Seven quantum particles joined as a network of 9 bonds: bounds from springs

Seven distinguishable particles of mass 1, except that number 2 has mass 2, move in the three-dimensional continuum at zero total momentum. They are bonded along 12, 15, 23, 27, 34, 45, 46, 56, 67, and H = Σpᵢ²/2mᵢ + Σ_bonds v(r), with ħ = 1. Bound the ground-state energy E for v = ln r and v = r³.

Bounds are rounded outwards (lower ones down, upper ones up), and the constants in their formulas in the safe direction. Percentages come from the printed numbers.

If the kinetic energy is at least Σap², with each p conjugate to its bond, then E is at least the sum of the lowest levels e(a) of ap² + v. The naive split divides each particle's 1/2m equally among its bonds. Any springs kr²/2 on the bonds give a split that wastes nothing: if their ground state has ⟨r²⟩ = (3/2)D on a bond, then a = kD²/2 and p = Σₗ⟨rₗ·r⟩pₗ/⟨r²⟩ (optimized Hall–Post). In the tables D, a and e are rounded down in turn, and sums count each bond of a row. For k = 1 the normal modes' z = ω² solve (2z² − 9z + 8)(z² − 6z + 7)² = 0, and are 1.22, 1.59, 1.59, 3.28, 4.41, 4.41, so Σω = ΣD ≈ 9.64.
bonds | naive a | D | a
12, 23, 27 | 1/4 + 1/12 = 1/3 | 1.012838 | 0.512920
15, 34, 67 | 1/4 + 1/6 = 5/12 | 1.154068 | 0.665936
45, 46, 56 | 1/6 + 1/6 = 1/3 | 1.045107 | 0.546124

For v = ln r, scaling gives e(a) ≥ 1.04433 + (ln a)/2. The best springs obey k ∝ 1/D, solved by iteration (0.06 s) and rounded.
bond | naive e | e at k = 1 | tuned k | D | a | e
12 (×3) | 0.4950 | 0.71051 | 1 | 1.02988 | 0.53032 | 0.72719
15 (×3) | 0.6065 | 0.84104 | 0.84 | 1.23079 | 0.63623 | 0.81823
45 (×3) | 0.4950 | 0.74187 | 0.96 | 1.07477 | 0.55446 | 0.74944
Summing over bonds gives E ≥ 4.7895 (naive), 6.88026 (k = 1) and 6.88458 (tuned k). Parabolas α + 0.417 kr²/2 that touch v lie above it, so envelope theory gives Σα + (3/2)Σω ≤ −0.2412 + 13.9299 × √0.417, and E ≤ 8.7542. A Gaussian with variances sD has ⟨H⟩ ≤ 3.4825/s + 4.5 ln s + 3.7472, so E ≤ 7.0938 at s = 0.774. Write it as exp(−ρ²/4s). Any function of this hyperradius ρ sees at most −0.77389∇² + 9 ln ρ − 9.0048 in 18 dimensions, the operator that reproduces those terms, so E ≤ 7.0524.
Thus 6.88458 ≤ E ≤ 7.0524. Relative to ⟨T⟩ = 4.5, the three splits fall short by 50%, 3.8% and 3.7%, and the envelope misses by 38%. Tuning the springs closes 3% of the gap left at k = 1.

For v = r³, scaling gives e(a) ≥ 3.45056 a^(3/5). The best springs obey k ∝ √D, solved by iteration (0.06 s) and rounded.
bond | naive e | e at k = 1 | tuned k | D | a | e
12 (×3) | 1.784 | 2.31163 | 0.94 | 1.038130 | 0.506525 | 2.29429
15 (×3) | 2.040 | 2.70364 | 1 | 1.162561 | 0.675774 | 2.72753
45 (×3) | 1.784 | 2.40029 | 0.96 | 1.064331 | 0.543744 | 2.39401
Summing over bonds gives E ≥ 16.824 (naive), 22.24668 (k = 1) and 22.24749 (tuned k). Parabolas α + 3.01 kr²/2 that touch v lie below it, so envelope theory gives Σα + (3/2)Σω ≥ −4.114 + 14.220 × √3.01, and E ≥ 20.556. A Gaussian with variances sD has ⟨H⟩ ≤ 3.5552/s + 65.285 s^(3/2), so E ≤ 22.322 at s = 0.265. Functions of its hyperradius see at most −0.79005∇² + 0.82121 ρ³ in 18 dimensions, so E ≤ 22.304.
Thus 22.24749 ≤ E ≤ 22.304. Relative to the best upper bound, the three splits fall short by 25%, 0.26% and 0.25%, and the envelope misses by 7.8%. Tuning the springs closes 1% of the gap left at k = 1.